20 electrons in a two-dimensional parabolic dot

N = 20 electrons have H = Σ½(pᵢ² + rᵢ²) + ΣV(rᵢⱼ) on ℝ², in oscillator units, with V = 0.5/r for each of 190 pair distances r. The ratio of the oscillator length to the effective Bohr radius is thus 0.5. E is the ground-state energy.

Bounds are rounded outwards (lower ones down, upper ones up), and the constants in the tangent and Onsager bounds in the safe direction. Gaps come from the printed numbers.

Filling shells gives 2 × 1 + 4 × 2 + 6 × 3 + 8 × 4 = 60 for V = 0, of which 59 is internal. Keeping fractions x of the internal kinetic energy and y of the trap leaves 59√(xy).

Tangent: convexity in r² gives 1/r ≥ 3/(2 × 2.85) − r²/(2 × 2.85³). Over 190 pairs that uses 20 × 0.5/2.85³ ≤ 0.43199 of the trap, so E ≥ 1 + 59√0.56801 + 142.5/2.85, at least 95.46.

Pairs: give them 0.1 of the kinetic energy and 0.49 of the trap, as 0.2p²/20 + 0.49r²/40 + 0.5/r each. Its levels are certified to be at least 0.2935 if even and 0.2949 if odd, and the Young diagram [2¹⁰] allows the most even pairs, (190 − 80)/2 = 55. So E ≥ 1 + 59√(0.9 × 0.51) + 55 × 0.2935 + 135 × 0.2949 ≥ 96.92. Giving them everything, as Hall and Post do, yields 86.45.

Onsager: centre a countercharge 20 on the centre of mass, ρ = 0, with surface density ∝ √(3.7² − ρ²). In the plane its potential is at least 15π(1 − ρ²/27.38)/3.7, and its self-energy is 120π/3.7. Spreading each electron on a sphere of radius 3.7/√60 costs at most √60/3.7. As field energy is positive, ΣV + 0.465164 × ½Σρᵢ² ≥ 0.5 × (152.8342 − 41.8701) up to rounding, so E ≥ 1 + 59√0.534836 + 55.4820, at least 99.63.

From above, take the closed-shell determinant at internal frequency Ω. By relative quanta q, with 1/r in units of √(πΩ/2):
q | pairs | ⟨1/r⟩ | product
0 | 325/16 | 1 | 20.313
1 | 555/8 | 1/2 | 34.688
2 | 345/16 | 1/2 | 10.781
3 | 195/4 | 3/8 | 18.281
4 | 175/16 | 3/8 | 4.102
5 | 135/8 | 5/16 | 5.273
6 | 35/16 | 5/16 | 0.684
The sum is 94.122, so the energy is 1 + 29.5(Ω + 1/Ω) + 58.982√Ω, and Ω = 0.67 gives E ≤ 113.08.

Relative to the shift 113.08 − 60, the gaps are 33% for the tangent, 30% for pairs and 25% for Onsager, so 99.63 ≤ E ≤ 113.08.

For other N:
N | free | tangent point | tangent bound | radius | Onsager | Ω | upper
10 | 22 | 2.4 | 31.84 | 3.25 | 31.34 | 0.73 | 36.74
19 | 56 | 2.85 | 88.23 | 3.7 | 91.66 | 0.68 | 104.26
21 | 65 | 2.9 | 103.60 | 3.75 | 108.53 | 0.67 | 122.87
40 | 170 | 3.45 | 291.60 | 4.4 | 321.21 | 0.63 | 353.58